Closed-form bounds for a C₂₁H₁₅ radical with four hexagons in the Hubbard model

The molecule is C₂₁H₁₅, with the SMILES [CH2]C=Cc1cccc2ccc3ccc4ccccc4c3c12. Its 21 carbons, numbered in that order, have one π orbital each, and the 24 bonds are 1–2–…–21, 4–21, 8–21, 11–20 and 14–19. The Hamiltonian is H = −t Σ hᵢⱼ + U Σ nᵢ↑nᵢ↓, where hᵢⱼ = Σσ (c†ᵢσ cⱼσ + h.c.) hops along a bond. Here t = 1 and U = 3, so energies are in units of t.

We bracket E₀, the lowest energy of this finite lattice model with 21 π electrons, from the bond graph and its spectrum. Working figures are rounded, while bounds come from interval arithmetic.

Bounds are rounded outwards (lower ones down, upper ones up), and working figures to the nearest. Gaps and percentages come from the printed bounds, and a percentage after “at least” is rounded down.

The graph is bipartite, with the 11 atoms 1, 3, 5, 7, 9, 11, 13, 15, 17, 19 and 21 on one sublattice and 10 on the other, so by Lieb's theorem the ground state has spin 1/2. Its adjacency matrix A has one zero eigenvalue, and the others are ±x, where y = x² solves y¹⁰ − 24y⁹ + 242y⁸ − … + 202 = 0. So x = 2.5301, 2.1839, 1.8400, 1.6180, 1.4142, 1.3213, 1.1180, 1, 0.6692 and 0.6180. Dropping the repulsion gives E₀ ≥ −2Σx ≥ −28.626.

At half filling the repulsion equals 1.5Σ(nᵢ − 1)². Give each atom all of its repulsion and half of each hop. Its d neighbours act as one orbital with hopping √d/2, so that star's lowest energy is 0.75 − √(0.5625 + d). With one of degree 1, 13 of degree 2 and seven of degree 3, E₀ ≥ −0.5000 − 13×0.8508 − 7×1.1375 = −19.5229.

Langer and Mattis's bound splits H − 15.75 by spin, into two copies of Tσ + 0.75Σsᵢ(nᵢσ − ½), where Tσ is one spin's hopping and sᵢ = 2nᵢ,−σ − 1 = ±1 is conserved. With s the diagonal matrix of those signs, each is at least −½tr√(A² + 0.5625 − 0.75(As + sA)). Changing sign on one sublattice reverses only the last term, so by concavity it can be dropped:
E₀ ≥ 15.75 − tr√(A² + 0.5625) ≈ 15.75 − 2(2.6389 + 2.3091 + 1.9870 + 1.7834 + 1.6008 + 1.5193 + 1.3463 + 1.2500 + 1.0052 + 0.9718) − 0.75 = −17.8236, and the certified bound is E₀ ≥ −17.824.

Counting closed walks avoids the eigenvalues. From tr A² = 48, Jensen's inequality gives E₀ ≥ 15.75 − 21√(16/7 + 0.5625) ≥ −19.691. The graph has 24 bonds, 34 two-bond paths, 50 three-bond paths, seven three-armed stars and four 6-cycles, so tr A⁴ = 2×24 + 4×34 = 184 and tr A⁶ = 2×24 + 12×34 + 6×50 + 12×7 + 12×4 = 888. The Gauss rule with these moments of y = x² has nodes at the roots of 195y² − 1227y + 1096, 1.0779 and 5.2144, with weights 14.8682 and 6.1318. It can only overestimate √(y + 0.5625), whose fourth derivative is negative, so E₀ ≥ −18.031, which recovers 89% of the 1.867 that Jensen lost.

For upper bounds, let the two spins fill the negative levels of −A with opposite staggered potentials ±Δ. At Δ = 0.9, with ω = √(x² + Δ²), each eigenvalue ±x contributes −x²/ω to the hopping energy and Δ/ω to the total staggered moment.

x | eigenvalues | ω | x²/ω | Δ/ω
2.5301 | 2 | 2.6854 | 2.3838 | 0.3351
2.1839 | 2 | 2.3621 | 2.0191 | 0.3810
1.8400 | 2 | 2.0483 | 1.6529 | 0.4394
1.6180 | 2 | 1.8515 | 1.4139 | 0.4861
1.4142 | 2 | 1.6763 | 1.1931 | 0.5369
1.3213 | 2 | 1.5987 | 1.0920 | 0.5630
1.1180 | 2 | 1.4352 | 0.8709 | 0.6271
1.0000 | 2 | 1.3454 | 0.7433 | 0.6689
0.6692 | 2 | 1.1215 | 0.3993 | 0.8025
0.6180 | 2 | 1.0918 | 0.3498 | 0.8243
0.0000 | 1 | 0.9000 | 0.0000 | 1.0000

The hopping energy is −24.2362, and the moment per atom is m = 0.58708. Each atom's double occupancy is (1 − mᵢ²)/4, and uneven moments only lower the total, so this spin-density wave's repulsion is at most 15.75(1 − m²) ≈ 10.3216, and E₀ ≤ −13.914. A self-consistent unrestricted determinant reaches −13.981, with |n↑ − n↓| = 0.78 (1), 0.65 (3), 0.60 (2, 5, 7), 0.59 (9, 10, 12, 13, 15), 0.58 (18), 0.57 (6, 17), 0.56 (16), 0.49 (4, 20, 21), 0.47 (19) and 0.46 (8, 11, 14) on the atoms in brackets.

A product of singlets puts the six-electron ground state on the hexagons {4, 5, 6, 7, 8, 21} and {11, 12, 13, 14, 19, 20} (at most −4.4333 each) and the two-electron one on 2–3, 9–10, 15–16 and 17–18 (1.5 − √6.25 = −1.0000 each), and leaves one electron on atom 1. The other eight bonds average to zero, so E₀ ≤ −12.866.

With the unrestricted determinant, −17.824 ≤ E₀ ≤ −13.981, a gap of 27% of that state's binding energy from separate atoms. A matrix-product state of bond dimension 200 reaches −16.191, so at least 57% of that gap is on the upper side. Redoing the closed-form constructions at other U gives:

U | E₀ ≥ | ≤ spin-density wave | ≤ product of singlets | gap to the best of these
0.5 | −26.258 | −26.006 | −21.612 | 0.97%
1 | −24.147 | −23.394 | −19.448 | 3.2%
2 | −20.611 | −18.241 | −15.763 | 13%
4 | −15.602 | −11.027 | −10.651 | 41%
8 | −10.106 | −5.861 | −5.984 | 69%
16 | −5.686 | −2.982 | −3.105 | 83%